Ising model on the Shastry–Sutherland lattice, with J₁, J₂, J₃, J₄, J₅ and J₇

The infinite Shastry–Sutherland lattice has sites (1,−2), (−2,−1), (2,1), (−1,2), repeated with periods (6,0) and (0,6), with metric R² = x² + y². Each site has a spin σ = ±1, and H = Σ J σᵢσⱼ, counting each pair once, with couplings labelled by symmetry class.

class | R² | example | pairs per site
1 | 8 | (4,−1) to (2,1) | 1/2
2 | 10 | (2,1) to (−1,2) | 2
3 | 20 | (−2,−1) to (2,1) | 1
4 | 32 | (1,−2) to (5,2) | 1/2
5 | 34 | (1,−2) to (−4,1) | 2
7 | 58 | (−5,−2) to (2,1) | 2

Bound the ground-state energy per site, E₀, for (J₁, J₂, J₃, J₄, J₅, J₇) = (5, 2, 1, −1, −1, 1), (−8, −2, 4, 5, 3, −4), (5, 2, 1, 2, −3, 2) and (3, 3, 1, 1, 1, −1).

With spatial averages C = ⟨σᵢσⱼ⟩, the energy per site is E = (1/2)J₁C₁ + 2J₂C₂ + J₃C₃ + (1/2)J₄C₄ + 2J₅C₅ + 2J₇C₇. An inequality that holds in every state of a small cluster can be averaged over all the cluster's symmetry images. That makes it a linear constraint on these moments in any configuration, periodic or not. Below, a, b, c, … are the values on a cluster's sites, in order, and brackets give the classes of their pairs. Each step adds a constraint that the last optimum violates, and minimizes E again. The steps were picked from a wider search, with the final certificate known.

For (5, 2, 1, −1, −1, 1), E = (5/2)C₁ + 4C₂ + C₃ − (1/2)C₄ − 2C₅ + 2C₇. Term by term, E ≥ −12 at the moments (C₁, C₂, C₃, C₄, C₅, C₇) = (−1, −1, −1, 1, 1, −1).
On the triangle a (2,1), b (−1,2), c (1,4) [bc in class 1; ab, ac in 2], ⟨(a+b+c)²⟩ = 3 + 2C₁ + 4C₂ ≥ 1, as the sum is odd, so L₁ = 1 + C₁ + 2C₂ ≥ 0. It was −2 at the last optimum; now linear programming gives E ≥ −8 at (−1, 0, −1, 1, 1, −1).
On the triangle a (−2,−1), b (2,1), c (5,2) [bc in 2; ab in 3; ac in 7], (a+b+c)² ≥ 1 gives L₂ = 1 + C₂ + C₃ + C₇ ≥ 0. It was −1; now E ≥ −7 at (−1, 0, 0, 1, 1, −1).
On (4,−1), (−1,2), (1,4) [bc in 1; ab, ac in 5], (b+c−a)² ≥ 1 gives L₃ = 1 + C₁ − 2C₅ ≥ 0. It was −2; now E ≥ −5 at (−1, 0, 0, 1, 0, −1).
On (1,−2), (2,1), (−2,5) [ab in 2; bc in 4; ac in 7], (a−b+c)² ≥ 1 gives L₄ = 1 − C₂ − C₄ + C₇ ≥ 0. It was −1, but (1, −1, 1, 1, 1, −1) still reaches −5.
On (−2,−1), (5,2), (1,4) [bc in 3; ac in 5; ab in 7], (a+b−c)² ≥ 1 gives L₅ = 1 − C₃ − C₅ + C₇ ≥ 0. It was −2; now E ≥ −9/2 at (−1, 0, 0, 0, 0, −1).
The certificate is E + 9/2 = (13/8)L₁ + (5/4)L₂ + (7/8)L₃ + (1/2)L₄ + (1/4)L₅, in which no term is negative. From above, a search of periodic cells suggests σ = −1 only where y ≡ 1, 2, 7, 11, 16, 17, 20, 22 mod 24 (16-site cell). Per cell 6 of 8, 20 of 32, 8 of 16, 2 of 8, 12 of 32 and 28 of 32 pairs are antiparallel, and the moments are (−1/2, −1/4, 0, 1/2, 1/4, −3/4), so E₀ = −9/2.
Relative to the ordering energy (a uniformly random configuration’s energy minus this one’s), 9/2, the gap went 167%, 78%, 56%, 11%, 11%, 0, and dropping one constraint reopens it to 67% (L₁), 56% (L₂), 39% (L₃), 11% (L₄) or 11% (L₅). The simpler choice of σ = −1 only where y ≡ 1, 2, 7 mod 9 (12-site cell) has moments (−1, 0, −1/3, 1/3, 0, −2/3), so the certificate's nonzero term is L₅ = 2/3, and it lies (1/4)·(2/3) = 1/6 above the lower bound.

For (−8, −2, 4, 5, 3, −4), E = −4C₁ − 4C₂ + 4C₃ + (5/2)C₄ + 6C₅ − 8C₇. With L₁ to L₅, E ≥ −57/2 at (1, 1, −1, −1, −1, 1).
On (4,−1), (2,1), (−1,2) [ab in 1; bc in 2; ac in 5], (a−b+c)² ≥ 1 gives L₆ = 1 − C₁ − C₂ + C₅ ≥ 0. It was −2; now E ≥ −41/2 at (1, −1, −1, −1, −1, 1).
On (1,−2), (5,2), (−2,5) [ab in 4; ac, bc in 7], (a+b−c)² ≥ 1 gives L₇ = 1 + C₄ − 2C₇ ≥ 0. It was −2; now E ≥ −31/2 at (1, −1, −1, 1, −1, 1).
On the sites of L₄, (a+b−c)² ≥ 1 gives L₈ = 1 + C₂ − C₄ − C₇ ≥ 0. It was −2, but (−1, 1, −1, 1, −1, 1) still reaches −31/2.
On the sites of L₂, (a+b−c)² ≥ 1 gives L₉ = 1 − C₂ + C₃ − C₇ ≥ 0. It was −2; now E ≥ −14 at (1/2, −1/2, −1, 0, −1, 1/2).
On (−2,−1), (2,1), (1,4) [bc in 2; ab in 3; ac in 5], (a+b+c)² ≥ 1 gives L₁₀ = 1 + C₂ + C₃ + C₅ ≥ 0. It was −3/2; now E ≥ −157/14 at (−1/7, 1/7, −1/7, 3/7, −1, 5/7).
On the sites of L₅, (a−b+c)² ≥ 1 gives L₁₁ = 1 − C₃ + C₅ − C₇ ≥ 0. It was −4/7; now E ≥ −67/6 at (1/3, 0, −1/3, 1/3, −2/3, 2/3).
The certificate is E + 67/6 = 4L₆ + (11/4)L₇ + (1/4)L₈ + (13/6)L₉ + (23/12)L₁₀ + (1/12)L₁₁. Take σ = −1 only where x − y ≡ 1, 3, 7, 13, 17, 23, 27, 29, 33 mod 36 (24-site cell). Per cell 4 of 12, 24 of 48, 16 of 24, 4 of 12, 40 of 48 and 8 of 48 pairs are antiparallel, which matches the optimum, so E₀ = −67/6.
Relative to the ordering energy, 67/6, the gap went 155%, 84%, 39%, 39%, 25%, 0.43%, 0, and dropping one constraint reopens it to 48% (L₆), 48% (L₇), 3.0% (L₈), 39% (L₉), 25% (L₁₀) or 0.43% (L₁₁). For general couplings the multipliers are −J₁/2 on L₆, (2J₂ + J₄ − J₁ − 2J₅ − 2J₇)/4 on L₇, (2J₂ − J₁ − J₄ − 2J₅ − 2J₇)/4 on L₈, (2J₁ − 6J₂ + 2J₃ − J₄ + 2J₅ − 2J₇)/6 on L₉, (J₁ + 6J₂ + 4J₃ + J₄ + 10J₅ + 2J₇)/12 on L₁₀ and (5J₁ − 6J₂ − 4J₃ − J₄ + 14J₅ − 2J₇)/12 on L₁₁. Varying J₇ alone, the proof holds for −31/2 ≤ J₇ ≤ −7/2. Below −31/2 the structure is beaten by σ = +1 everywhere, with moments (1, 1, 1, 1, 1, 1).

For (5, 2, 1, 2, −3, 2), E = (5/2)C₁ + 4C₂ + C₃ + C₄ − 6C₅ + 4C₇. With L₁ to L₁₁, E ≥ −17/2 at (1, −1, 0, −1, 1, 0).
On the sites of L₆, (b+c−a)² ≥ 1 gives L₁₂ = 1 − C₁ + C₂ − C₅ ≥ 0. It was −2; now E ≥ −8 at (0, −1/2, 0, −1, 1/2, −1/2).
On the sites of L₇, (a+b+c)² ≥ 1 gives L₁₃ = 1 + C₄ + 2C₇ ≥ 0. It was −1; now E ≥ −7 at (0, −1/2, 0, 0, 1/2, −1/2).
On a (1,−2), b (−4,1), c (2,1), d (1,4), e (−2,5) [ac, cd, de in 2; be in 3; ce in 4; ab, bd in 5; ad, bc in a further class 6, with R² = 36; ae in 7], ⟨(a−b+c+d+e)²⟩ = 5 + 6C₂ − 2C₃ + 2C₄ − 4C₅ + 2C₇ ≥ 1, so L₁₄ = 2 + 3C₂ − C₃ + C₄ − 2C₅ + C₇ ≥ 0. It was −1; now E ≥ −13/2 at (−1/3, −1/3, 0, 1/3, 1/3, −2/3).
The certificate is E + 13/2 = (1/4)L₁ + 2L₂ + (9/4)L₃ + (1/2)L₅ + (1/2)L₁₃ + (1/2)L₁₄. Take σ = −1 only at (1,−14), (4,−13), (1,−8), (4,−7), (5,−4), (1,−2), (−10,1), (−4,1), (2,1), (5,2), (1,4), (−8,5), with periods (6,6), (18,−18) (24-site cell). Per cell 8 of 12, 32 of 48, 12 of 24, 4 of 12, 16 of 48 and 40 of 48 pairs are antiparallel, which matches the optimum, so E₀ = −13/2.
Relative to the ordering energy, 13/2, the gap went 31%, 23%, 7.7%, 0, and dropping one constraint reopens it to 3.8% (L₁), 33% (L₂), 69% (L₃), 1.7% (L₅), 15% (L₁₃) or 7.7% (L₁₄). As C₄ = 1/3 − (1/6)L₁ − (2/3)L₂ + (1/6)L₃ − L₅ + (2/3)L₁₃ + (1/3)L₁₄, any configuration within ε of E₀ has 1/3 − 2ε ≤ C₄ ≤ 1/3 + (4/3)ε.

For (3, 3, 1, 1, 1, −1), E = (3/2)C₁ + 6C₂ + C₃ + (1/2)C₄ + 2C₅ − 2C₇. With L₁ to L₁₄, E ≥ −27/5 at (3/5, −4/5, 1/5, −1/5, −2/5, 2/5).
On (1,−2), (2,1), (−1,2) [ab, bc in 2; ac in 3], (a+b+c)² ≥ 1 gives L₁₅ = 1 + 2C₂ + C₃ ≥ 0. It was −2/5; now E ≥ −5 at (0, −1/2, 0, 0, −1/2, 1/2).
On a (1,−2), b (4,−1), c (2,1), d (8,1), e (1,4) [bc in 1; ab, ac, ce in 2; bd in 3; be in 5; ae, cd in 6; ad, de in 7], ⟨(a+b+c−d+e)²⟩ = 5 + 2C₁ + 6C₂ − 2C₃ + 2C₅ − 4C₇ ≥ 1, so L₁₆ = 2 + C₁ + 3C₂ − C₃ + C₅ − 2C₇ ≥ 0. It was −1; now E ≥ −9/2 at (0, −1/2, 0, −1, −1/2, 0).
On (1,−2), (2,1), (5,2) [ab, bc in 2; ac in 4], (a+b+c)² ≥ 1 gives L₁₇ = 1 + 2C₂ + C₄ ≥ 0. It was −1; now E ≥ −13/3 at (−1/3, −1/3, −1/3, −1/3, −1/3, 1/3).
On (1,−2), (2,1), (−5,4) [ab in 2; bc in 7; ac in a further class 9, with R² = 72], (a+b−c)² ≥ 1 gives 1 + C₂ − C₇ − C₉ ≥ 0. On a (−2,−1), b (2,1), c (−1,2), d (1,4), e (4,5) [cd in 1; ac, bc, bd, de in 2; ab, be in 3; ad, ce in 5; ae in 9], ⟨(a+b+c+d+e)²⟩ = 5 + 2C₁ + 8C₂ + 4C₃ + 4C₅ + 2C₉ ≥ 1, so 2 + C₁ + 4C₂ + 2C₃ + 2C₅ + C₉ ≥ 0. Adding these two cancels C₉ and leaves L₁₈ = 3 + C₁ + 5C₂ + 2C₃ + 2C₅ − C₇ ≥ 0. It was −2/3; now E ≥ −4 at (−1, 0, 0, −1, −1, 0).
On the sites of L₃, (a+b+c)² ≥ 1 gives L₁₉ = 1 + C₁ + 2C₅ ≥ 0. It was −2; now E ≥ −27/7 at (−3/7, −2/7, −1/7, −3/7, −2/7, 2/7).
On a (1,−2), b (4,−1), c (2,1), d (−1,2), e (5,2), f (1,4), g (−2,5), add these lines, whose means follow the arrows:
  2bc + df → 3C₁
  ab + ac + be + cd + ce + cf + dg + fg → 8C₂
  ae → C₄
  bd + bf → 2C₅
  −(ag + eg) → −2C₇
Over 2⁷ states the least sum is −4, so L₂₀ = 4 + 3C₁ + 8C₂ + C₄ + 2C₅ − 2C₇ ≥ 0. It was −8/7; now E ≥ −11/3 at (1/3, −4/9, −1/9, −1/9, −2/9, 4/9).
The certificate is E + 11/3 = (1/6)L₇ + (1/3)L₁₆ + (1/6)L₁₇ + (2/3)L₁₈ + (1/6)L₂₀. Take σ = −1 only at (4,−13), (4,−7), (2,1), (8,1), (14,1), (−13,2), (−7,2), (−1,2), (5,2), (1,4), (−8,5), (1,10), with periods (6,6), (18,−18) (24-site cell). Per cell 4 of 12, 32 of 48, 12 of 24, 8 of 12, 40 of 48 and 16 of 48 pairs are antiparallel, and the moments are (1/3, −1/3, 0, −1/3, −2/3, 1/3), so E₀ = −11/3.
Relative to the ordering energy, 11/3, the gap went 47%, 36%, 23%, 18%, 9.1%, 5.2%, 0, and dropping one constraint reopens it to 6.1% (L₇), 3.6% (L₁₆), 3.6% (L₁₇), 6.1% (L₁₈) or 5.2% (L₂₀). The simpler choice of σ = −1 only where x ≡ 1 mod 2 (4-site cell) has moments (1, −1, 1, 1, −1, −1), so the certificate's nonzero term is L₇ = 4, and it lies (1/6)·4 = 2/3 above the lower bound.

The searches whose results were kept took 0.9 s.